Spin-3/2 Ising model on the breathing pyrochlore lattice, with J₁, J₂, J₃, h and D

The infinite breathing pyrochlore lattice has sites (0,0,0), (2,2,0), (2,0,2), (0,2,2), repeated with periods (5,5,0), (5,0,5) and (0,5,5), with metric R² = x² + y² + z². Each site has a doubled spin S = ±1 or ±3, and H = Σ J SᵢSⱼ + Σ D Sᵢ² − Σ h Sᵢ, counting each pair once, with couplings labelled by symmetry class.

class | R² | example | pairs per site
1 | 8 | (0,0,0) to (2,2,0) | 3/2
2 | 18 | (−3,−3,0) to (0,0,0) | 3/2
3 | 38 | (0,0,0) to (5,−3,2) | 6

Bound the ground-state energy per site, E₀, for (J₁, J₂, J₃, h, D) = (20, 1, −2, 22, 19), (10, −1, 2, 38, 13), (8, 1, −1, 74, 7) and (4, 1, −1, 20, 5).

With spatial averages M = ⟨S⟩, Q = ⟨S²⟩ and C = ⟨SᵢSⱼ⟩, the energy per site is E = (3/2)J₁C₁ + (3/2)J₂C₂ + 6J₃C₃ − hM + DQ. An inequality that holds in every state of a small cluster can be averaged over all the cluster's symmetry images. That makes it a linear constraint on these moments in any configuration, periodic or not. Below, a, b, c, … are the values on a cluster's sites, in order, and brackets give the classes of their pairs. Each step adds a constraint that the last optimum violates, and minimizes E again. The steps were picked from a wider search, with the final certificate known.

For (20, 1, −2, 22, 19), E = −22M + 19Q + 30C₁ + (3/2)C₂ − 12C₃. Term by term, E ≥ −877/2 at the moments (M, Q, C₁, C₂, C₃) = (3, 1, −9, −9, 9).
On the site a (0,0,0), ⟨(a−2)²⟩ = 4 − 4M + Q ≥ 1, as the sum is odd, so L₁ = 3 − 4M + Q ≥ 0. It was −8 at the last optimum; now linear programming gives E ≥ −789/2 at (1, 1, −9, −9, 9).
On (0,0,0), (2,2,0) [in class 1], (a+b−1)² ≥ 1 gives L₂ = −2M + Q + C₁ ≥ 0. It was −10; now E ≥ −537/2 at (−3, 3, −9, −9, 9).
On (0,0,0), (5,−3,2) [in class 3], (b−a+1)² ≥ 1 gives L₃ = Q − C₃ ≥ 0. It was −6; now E ≥ −441/2 at (0, 9, −9, −9, 9).
On the triangle a (0,0,0), b (2,2,0), c (5,−3,2) [ab in class 1; ac, bc in 3], (a+b−c)² ≥ 1 gives L₄ = −1 + 3Q + 2C₁ − 4C₃ ≥ 0. It was −28; now E ≥ −273/2 at (0, 9, −9, −9, 2).
On (0,0,0), (2,2,0), (2,0,2) [all pairs in class 1], (a+b+c−2)² ≥ 1 gives L₅ = 1 − 4M + Q + 2C₁ ≥ 0. It was −8; now E ≥ −221/2 at (−3, 5, −9, −9, −1).
On the regular tetrahedron a (0,0,0), b (2,2,0), c (2,0,2), d (0,2,2) [all pairs in class 1], ⟨(a+b+c+d−1)²⟩ = 1 − 8M + 4Q + 12C₁ ≥ 1, so L₆ = −2M + Q + 3C₁ ≥ 0. It was −16; now E ≥ −23/2 at (1/2, 1, 0, −9, 1/2).
On (−3,−3,0), (0,0,0) [in class 2], (a+b−1)² ≥ 1 gives L₇ = −2M + Q + C₂ ≥ 0. It was −9; now E ≥ 2 at (1/2, 1, 0, 0, 1/2).
The certificate is E − 2 = 3L₄ + (9/8)L₅ + (29/4)L₆ + (3/2)L₇ + (1/8)(−1 + Q), in which no term is negative. From above, a search of periodic cells suggests S = −1 at (5,2,−3), (0,0,0), (−3,5,2), (2,−3,5); otherwise S = +1, with periods (10,0,0), (0,10,0), (0,0,10) (16-site cell). Per cell SᵢSⱼ sums to 0 over 24, 0 over 24 and 48 over 96 pairs, which matches the optimum, so E₀ = 2.
Relative to the ordering energy (a uniformly random configuration’s energy minus this one’s), 95 − 2 = 93, the gap went 474%, 426%, 291%, 239%, 149%, 121%, 15%, 0, and dropping one constraint reopens it to 46% (L₄), 3.8% (L₅), 121% (L₆) or 15% (L₇). For general couplings the multipliers are −3J₃/2 on L₄, (3h − 3J₁ − 9J₂ − 6J₃)/8 on L₅, (3J₁ + 3J₂ + 6J₃ − h)/4 on L₆, 3J₂/2 on L₇ and (30J₃ + 8D − 3J₁ − 9J₂ − h)/8 on (−1 + Q). Varying J₂ alone, the proof holds for 0 ≤ J₂ ≤ 10/9.

For (10, −1, 2, 38, 13), E = −38M + 13Q + 15C₁ − (3/2)C₂ + 12C₃. With L₁ to L₇, E ≥ −263/2 at (1, 1, 1, 9, −9).
On the sites of L₃, (a+b−1)² ≥ 1 gives L₈ = −2M + Q + C₃ ≥ 0. It was −10; now E ≥ −111/2 at (3/2, 9, −2, 9, −6).
On (−5,2,−3), (0,0,0), (−3,5,2) [all pairs in class 3], (a+b+c−2)² ≥ 1 gives L₉ = 1 − 4M + Q + 2C₃ ≥ 0. It was −8; now E ≥ −39/2 at (1/2, 1, 0, 9, 0).
On the sites of L₇, (b−a+1)² ≥ 1 gives L₁₀ = Q − C₂ ≥ 0. It was −8; now E ≥ −15/2 at (3/2, 9, −2, 9, −2).
The certificate is E + 15/2 = (3/2)L₅ + 4L₆ + 6L₉ + (3/2)L₁₀. Take S = −1 at (0,−3,−3), (−3,0,−3), (−3,−3,0), (0,0,0); otherwise S = +1, with periods (10,0,0), (0,10,0), (0,0,10) (16-site cell). Per cell SᵢSⱼ sums to 0 over 24, 24 over 24 and 0 over 96 pairs, and the moments are (1/2, 1, 0, 1, 0), so E₀ = −15/2.
Relative to the ordering energy, 65 + 15/2 = 145/2, the gap went 171%, 66%, 17%, 0, and dropping one constraint reopens it to 8.3% (L₅), 88% (L₆), 66% (L₉) or 17% (L₁₀). The simpler choice of S = −1 where x + y ≡ 0 mod 5; otherwise S = +1 (4-site cell) has moments (1/2, 1, 0, 0, 0), so the certificate's nonzero term is L₁₀ = 1, and it lies (3/2)·1 = 3/2 above the lower bound.

For (8, 1, −1, 74, 7), E = −74M + 7Q + 12C₁ + (3/2)C₂ − 6C₃. With L₁ to L₁₀, E ≥ −387/2 at (3, 9, 1, −3, 7).
On the sites of L₂, −3a − 3b + ab ≥ −9 in all 4² states, so L₁₁ = 9 − 6M + C₁ ≥ 0. It was −8; now E ≥ −661/6 at (7/3, 9, 5, −13/3, 9).
On the sites of L₇, −3a − 3b + ab ≥ −9 in all 4² states, so L₁₂ = 9 − 6M + C₂ ≥ 0. It was −28/3; now E ≥ −205/2 at (2, 5, 3, 3, 5).
On the sites of L₄, (a+b−c−2)² ≥ 1 gives L₁₃ = 3 − 4M + 3Q + 2C₁ − 4C₃ ≥ 0. It was −4; now E ≥ −589/6 at (5/3, 11/3, 1, 1, 7/3).
On the sites of L₆, ⟨(a+b+c+d−9)²⟩ = 81 − 72M + 4Q + 12C₁ ≥ 1, so L₁₄ = 20 − 18M + Q + 3C₁ ≥ 0. It was −10/3; now E ≥ −94 at (5/2, 7, 6, 6, 13/2).
The certificate is E + 94 = (5/4)L₁ + (21/4)L₁₁ + (3/2)L₁₂ + (3/2)L₁₃ + (5/4)L₁₄. Take S = +1 at (5,2,−3), (0,0,0), (−3,5,2), (2,−3,5); otherwise S = +3, with periods (10,0,0), (0,10,0), (0,0,10) (16-site cell). Per cell SᵢSⱼ sums to 144 over 24, 144 over 24 and 624 over 96 pairs, which matches the optimum, so E₀ = −94.
Relative to the ordering energy, 35 + 94 = 129, the gap went 77%, 13%, 6.6%, 3.2%, 0, and dropping one constraint reopens it to 0.65% (L₁), 2.7% (L₁₁), 12% (L₁₂), 4.1% (L₁₃) or 3.2% (L₁₄). As M = 5/2 − (1/4)L₁ − (3/4)L₁₁ + (1/4)L₁₄, any configuration within ε of E₀ has 5/2 − (1/5)ε ≤ M ≤ 5/2 + (1/5)ε.

For (4, 1, −1, 20, 5), E = −20M + 5Q + 6C₁ + (3/2)C₂ − 6C₃. With L₁ to L₁₄, E ≥ −207/8 at (9/8, 9, −9/4, −9/4, 21/4).
On the sites of L₆, ⟨(a+b+c+d−5)²⟩ = 25 − 40M + 4Q + 12C₁ ≥ 1, so L₁₅ = 6 − 10M + Q + 3C₁ ≥ 0. It was −3; now E ≥ −47/2 at (1, 9, −5/3, −3, 17/3).
On a (2,−3,−5), b (0,−3,−3), c (7,−3,0), d (0,0,0), e (2,2,0), f (5,−3,2), g (2,0,2) [ab, cf, de, dg, eg in 1; bd, fg in 2; ad, be, bg, cg, df, ef in 3; ac, ae, bf, ce in a further class 4, with R² = 50; af, ag, bc, cd in a further class 5, with R² = 58], ⟨(a+b+c−d−e+f−g−2)²⟩ = 4 − 4M + 7Q + 10C₁ − 4C₂ − 12C₃ ≥ 1, so L₁₆ = 3 − 4M + 7Q + 10C₁ − 4C₂ − 12C₃ ≥ 0. It was −32/3; now E ≥ −111/5 at (3/4, 69/10, −9/5, −9/2, 161/40).
On the regular tetrahedron a (0,−3,−3), b (−3,0,−3), c (−3,−3,0), d (0,0,0) [all pairs in class 2], ⟨(a+b+c+d−7)²⟩ = 49 − 56M + 4Q + 12C₂ ≥ 1, so L₁₇ = 12 − 14M + Q + 3C₂ ≥ 0. It was −51/10; now E ≥ −65/4 at (3/4, 7/2, −2/3, −5/3, 49/24).
On the sites of L₁₇, ⟨(a+b+c+d−5)²⟩ = 25 − 40M + 4Q + 12C₂ ≥ 1, so L₁₈ = 6 − 10M + Q + 3C₂ ≥ 0. It was −3; now E ≥ −15 at (3/2, 3, 2, 2, 5/2).
The certificate is E + 15 = (1/3)L₁₅ + (1/2)L₁₆ + (3/4)L₁₇ + (5/12)L₁₈. Take S = +3 at (5,2,−3), (0,0,0), (−3,5,2), (2,−3,5); otherwise S = +1, with periods (10,0,0), (0,10,0), (0,0,10) (16-site cell). Per cell SᵢSⱼ sums to 48 over 24, 48 over 24 and 240 over 96 pairs, which matches the optimum, so E₀ = −15.
Relative to the ordering energy, 25 + 15 = 40, the gap went 27%, 21%, 18%, 3.1%, 0, and dropping one constraint reopens it to 1.7% (L₁₅), 16% (L₁₆), 2.0% (L₁₇) or 3.1% (L₁₈). For general couplings the multipliers are (5J₃ + 2D − J₁ − J₂)/2 on L₁, (3J₁ + 10J₃)/6 on L₁₅, −J₃/2 on L₁₆, (h − 3J₁ − 3J₂ − 18J₃ − 4D)/4 on L₁₇ and (9J₁ + 15J₂ + 46J₃ − 3h + 12D)/12 on L₁₈. Varying h alone, the proof holds for 17 ≤ h ≤ 65/3. Below 17 the structure is beaten by S = +1 everywhere, with moments (1, 1, 1, 1, 1).

The searches whose results were kept took 0.04 s, with candidate clusters and inequalities already listed.